Local-energy lower bounds in the S sector of charges −1, −1, +2 with masses 6, 1, 12

Particles 1, 2 and 3 have charges −1, −1, +2 and masses 6, 1, 12, and move in continuous space. With ħ = 1,
H = p₁²/12 + p₂²/2 + p₃²/24 − 2/r₁ − 2/r₂ + 1/r₁₂,
where r₁ and r₂ are measured from particle 3 and p₃ = −p₁ − p₂.
The S sector has L = 0 and even parity. Its continuum starts at E∞ = −8, the 1s energy of the pair (1, 3), whose reduced mass is 4. Bound the bottom E₁ of its spectrum from below without knowing any higher level, with gaps relative to the binding energy B = E∞ − E₁.

Bounds and the final range are rounded outwards (lower ends down, upper ends up). Gaps come from the printed numbers.

Barta's inequality. Take φ = exp(−S), which needn't be normalizable. Writing ψ = φf gives ⟨H⟩ = ∫ |φ|² Σᵢ|∇ᵢf|²/(2mᵢ) + ⟨Hφ/φ⟩, so E₁ is at least the infimum of the local energy Hφ/φ = V + Σᵢ(ΔᵢS − |∇ᵢS|²)/(2mᵢ). The poles of the potential V cancel if S's slope in each distance is exactly that pair's reduced mass times its attraction, here 4 × 2, (12/13) × 2 and −(6/7) × 1. That gives S₀ = 8r₁ + (24/13)r₂ − (6/7)r₁₂ and, with θᵢ the angle at particle i,
Hφ/φ = −935/91 + (8/7) cos θ₁ + (144/91) cos θ₂ − (16/13) cos θ₃.
This is least on a straight line, since a stationary triangle would need all three cosines' coefficients to share a strict sign. With particle 1, 2 or 3 in the middle it is −1007/91, −1087/91 or −575/91, so E₁ ≥ −1087/91. Dropping the repulsion and p₃² gives −14, which is worse. From above, 111 Hylleraas terms give E₁ ≤ −8.49274, which sets the scale B ≈ 0.4927.

Cubic corrections. Take S = S₀ + P/(ℓ² + r₁² + r₂²) with ℓ = 0.9, where the cubic P leaves those slopes unchanged wherever two particles meet. Hφ/φ is concave in P, so the best P solves a convex problem. Its terms were dropped one at a time, always the one least missed on a sample of triangles. The table admits them in the reverse order, and gives the best bound so far:
term added | E₁ ≥ | gap/B
r₁₂² | −1087/91 | 7.0
r₂³ | −1087/91 | 7.0
r₁³ | −10.69 | 4.5
r₂(r₁² − r₁₂²) | −9.7 | 2.5
r₁(r₂² − r₁₂²) | −9.55 | 2.1
r₁₂³ | −9.421 | 1.9
[r₁r₂(r₁ + r₂ − r₁₂) + r₁₂(r₁² + r₂²)/2] | −9.149 | 1.3
r₁² | −9.142 | 1.3
r₂² | −9.119 | 1.3
r₁₂(r₁² − r₂²) | −9.118 | 1.3
With all the terms, ℓ = 0.2 gives −9.277, ℓ = 0.4 gives −9.137 and ℓ = 2 gives −9.316.

Certificates. Clearing denominators turns Hφ/φ − E into a polynomial of degree 11, and its Bernstein coefficients are checked to be nonnegative on boxes of size and shape that cover all triangles, however large. With P's coefficients rounded, which can cost a little,
P = 0.74r₁₂² − 1.4r₁³ − 1.4r₂³ proves E₁ ≥ −10.72;
P = 0.64r₁₂² − 1.3r₁³ − 0.66r₂³ − 0.59r₂(r₁² − r₁₂²) proves E₁ ≥ −9.7;
P = 0.689r₁₂² − 2.42r₁³ − 1.34r₂³ − 0.84r₁₂³ − 0.886r₁(r₂² − r₁₂²) − 1.35r₂(r₁² − r₁₂²) + 1.34[r₁r₂(r₁ + r₂ − r₁₂) + r₁₂(r₁² + r₂²)/2] proves E₁ ≥ −9.152. On a few triangles, the local energy of S₀ compares as follows with that for the last P, whose three parts use the unrounded slopes:
r₁, r₂, r₁₂ | Hφ/φ for S₀ | S's three slopes | V | terms linear in S | quadratic term | Hφ/φ
0.3, 0.6, 0.6 | −8.91 | 7.60, 1.26, 0.151 | −8.33 | 8.25 | −8.52 | −8.60
0.3, 0.6, 0.9 | −6.32 | 7.68, 1.55, 0.0919 | −8.8889 | 8.4035 | −7.9469 | −8.4323
0.3, 1.5, 1.8 | −6.32 | 7.97, 0.744, 0.263 | −7.44 | 6.97 | −8.34 | −8.81
0.6, 0.3, 0.3 | −11.95 | 6.41, 1.84, −0.215 | −6.67 | 8.59 | −8.14 | −6.22
0.6, 0.9, 1.2 | −7.80 | 7.00, 1.28, 0.293 | −4.722 | 3.675 | −7.449 | −8.496
0.6, 3, 3 | −8.73 | 7.95, 0.472, 0.402 | −3.667 | 3.495 | −8.391 | −8.563
1.2, 1.5, 0.3 | −11.07 | 6.74, 1.31, −0.391 | 0.33 | 1.00 | −7.35 | −6.02
1.5, 0.6, 1.2 | −10.51 | 5.33, 2.31, 0.225 | −3.83 | 5.10 | −7.16 | −5.89

What holds the cubic bound down at ℓ = 0.9. The dual optimum (uncertified) is a distribution over the triangles where Hφ/φ is least. Each row merges nearby triangles and shows the heaviest:
weight | r₁, r₂, r₁₂
54% | 0.30, 0.98, 1.14
26% | ≈ 0, 0.617, 0.617 (flat)
8% | 0.279, ≈ 0, 0.279 (flat)
5% | infinitely large, as 1.00 : 0.91 : 0.09 (flat)
3% | infinitely large, as 1.00 : 0.60 : 0.40 (flat)
3% | infinitely large, as 1.00 : 0.74 : 0.26 (flat)
1% | all others

Higher degrees. Take S = S₀ + P/(ℓ² + r₁² + r₂²)ⁿ, with P of degree 2n + 1 and ℓ from a coarse scan:
n | coefficients | ℓ | E₁ ≥ | gap/B | seconds
1 | 10 | 0.9 | −9.118 | 1.3 | 0.5
2 | 40 | 0.3 | −8.5321 | 0.080 | 10
3 | 98 | 0.3 | −8.4991 | 0.013 | 60
So −8.4991 ≤ E₁ ≤ −8.49274. The binding energy lies between 0.49274 and 0.49910.